Casimir inequalities for the spin-(½, 1) Heisenberg sawtooth chain

Each cell n ∈ ℤ has spins aₙ and bₙ of lengths ½ and 1 (ħ = 1), and

H = Σₙ [aₙ·bₙ + bₙ·aₙ₊₁ + aₙ·aₙ₊₁].

Bound the ground-state energy per cell, e, in exact rationals by adding angular momenta.

Bounds and percentage ranges are rounded outwards (lower ends down, upper ends up), but a fraction's decimal after ≈ is rounded to the nearest. The gap and percentages come from the printed bounds.

Averaged over n, let x = ⟨aₙ·bₙ + bₙ·aₙ₊₁⟩/2 and y = ⟨aₙ·aₙ₊₁⟩, so that e = 2x + y. A block here is two groups of spins, with one coupling inside each and one between them. The pairs in a group of total length A add up to [A(A + 1) − Σs(s + 1)]/2, and groups of lengths A ≥ B have a scalar product in [−B(A + 1), AB]. A block's lowest level, averaged over its images under the lattice's symmetries, is a linear inequality on the means, and a linear program combines these.

Single bonds give x ≥ −1 and y ≥ −3/4, so e ≥ −2 − 3/4 = −11/4 = −2.75.

Blocks of three spins:
- a₂·(b₁ + b₂) ≥ −½×(2 + 1), so x ≥ −3/4 (the last optimum had −1).
- With a₁ + a₂ of length 0 or 1, b₁·(a₁ + a₂) + 2 a₁·a₂ is at least 0 − 3/2 = −3/2 or −2 + 1/2 = −3/2, so x + y ≥ −3/4 (was −7/4).
Then e = x + (x + y) ≥ −3/4 − 3/4 = −3/2 = −1.5. An optimal point is x = −3/4, y = 0. Such blocks of four, five or six gain nothing in x and y alone.

Bring in the uncoupled p = ⟨bₙ·bₙ₊₁⟩ and q = ⟨aₙ·bₙ₊₁ + bₙ·aₙ₊₂⟩/2, which must cancel in the end:
- With a₁ + b₁ + b₂ of length ½, 3/2 or 5/2, 5 a₂·(a₁ + b₁ + b₂) + a₁·b₁ + a₁·b₂ + b₁·b₂ is at least −15/4 − 2 = −23/4, −25/4 − 1/2 = −27/4 or −35/4 + 2 = −27/4, so 11x + 5y + p + q ≥ −27/4.
- With a₁ + b₁ of length ½ or 3/2, −3 b₂·(a₁ + b₁) + 2 a₁·b₁ is at least −3/2 − 2 = −7/2 or −9/2 + 1 = −7/2, so 2x − 3p − 3q ≥ −7/2.
Then e = (1/4)(x + y) + (3/20)(11x + 5y + p + q) + (1/20)(2x − 3p − 3q) ≥ −3/16 − 81/80 − 7/40 = −11/8 = −1.375. An optimal point is x = −5/8, y = −1/8, p = 3/4, q = 0.

Bring in the uncoupled r = ⟨aₙ·aₙ₊₂⟩, which must cancel in the end:
- With a₁ + b₁ + b₂ + a₃ of length 0, 1, 2 or 3, 4 a₂·(a₁ + b₁ + b₂ + a₃) + a₁·b₁ + a₁·b₂ + a₁·a₃ + b₁·b₂ + b₁·a₃ + b₂·a₃ is at least 0 − 11/4 = −11/4, −4 − 7/4 = −23/4, −6 + 1/4 = −23/4 or −8 + 13/4 = −19/4, so 10x + 8y + p + 2q + r ≥ −23/4.
- With a₁ + b₁ and b₂ + a₃ of lengths (½, ½), (½, 3/2), (3/2, ½) or (3/2, 3/2), −3 (a₁ + b₁)·(b₂ + a₃) + a₁·b₁ + 3 b₂·a₃ is at least −3/4 − 1 − 3 = −19/4, −9/4 − 1 + 3/2 = −7/4, −9/4 + 1/2 − 3 = −19/4 or −27/4 + 1/2 + 3/2 = −19/4, so 4x − 3p − 6q − 3r ≥ −19/4.
Then e = (7/55)(11x + 5y + p + q) + (1/22)(10x + 8y + p + 2q + r) + (7/165)(2x − 3p − 3q) + (1/66)(4x − 3p − 6q − 3r) ≥ −189/220 − 23/88 − 49/330 − 19/264 = −59/44 ≈ −1.3409. An optimal point is x = −8/11, y = 5/44, p = 9/11, q = −3/22, r = 3/44.

All two-group blocks of up to six among seven consecutive spins (ordered a₁, b₁, a₂, …), with 9 unknowns, give e ≥ −1.3377 from 5 inequalities, a separate certificate that is not printed. The uncoupled p, q and r were picked with hindsight, by trying subsets of the means in this program's certificate.

From above, take products of blocks in which two groups at full length are coupled to their least total spin. The projection theorem gives the moments, and a bond between blocks has their product. Periods of 1, 2, 3 and 4 cells were searched.
- Single spins, repeated every cell: point a₁ up and b₁ down. Then x = −1/2 and y = 1/4, so e ≤ −3/4 = −0.75.
- Pairs, repeated every cell: couple b₁ with a₁ to total spin ½, pointing up, so that ⟨a₁·b₁⟩ = −1, ⟨bᶻ₁⟩ = 2/3 and ⟨aᶻ₁⟩ = −1/6. Then x = (−1 − 1/9)/2 = −5/9 and y = 1/36, so e ≤ −13/12 ≈ −1.0833.
- Up to five spins, repeated every four cells: couple b₁ with a₁ to total spin ½, pointing up, so that ⟨a₁·b₁⟩ = −1, ⟨bᶻ₁⟩ = 2/3 and ⟨aᶻ₁⟩ = −1/6; couple a₂ + a₃ (spin 1) with b₂ to a singlet, so that, for example, ⟨a₂·b₂⟩ = −1; couple b₃ + b₄ (spin 2) with a₄ to total spin 3/2, pointing up, so that, for example, ⟨b₃·a₄⟩ = −3/4, ⟨bᶻ₃⟩ = 9/10 and ⟨aᶻ₄⟩ = −3/10. Then x = (−3×1 + 2×0 − 2×3/4 − 3/20)/8 = −93/160 and y = (2×0 + 1/4 + 1/20)/4 = 3/40, so e ≤ −87/80 = −1.0875.

Numerically, locally translation-invariant density matrices on 9 spins certify e ≥ −1.29359 (2 s for the best cluster tried), and a matrix-product state of bond dimension 32 certifies e ≤ −1.29354 (0.4 s). The gap between the rational bounds −1.3377 (from all two-group blocks) and −87/80 is 0.250, about 19% of |e| ≈ 1.29354. By the numerical bounds, the rational lower bound's own error is 17 to 18% of that gap.

The matrix-product state has x = −0.7113, y = 0.1290, p = 0.7498, q = −0.1875 and r = 0.0557 (uncertified). Its excess over −59/44 is the sum of each inequality's slack times its multiplier:

inequality | slack | multiplier | product
11x + 5y + p + q ≥ −27/4 | 0.1330 | 7/55 | 0.0169
10x + 8y + p + 2q + r ≥ −23/4 | 0.0995 | 1/22 | 0.0045
2x − 3p − 3q ≥ −7/2 | 0.3905 | 7/165 | 0.0166
4x − 3p − 6q − 3r ≥ −19/4 | 0.6133 | 1/66 | 0.0093

These products, from the rounded means, add up to 0.0473.

With coupling J on the y bonds, e = 2x + Jy. Keep to coupled pairs. Other blocks then matter too:
- a₂·(a₁ + a₃) ≥ −½×(1 + 1), so y ≥ −1/2.

J | optimal x, y | e ≥
0 to 2 | −3/4, 0 | −3/2
2 to 4 | −1/4, −1/2 | −1/2 − (1/2)J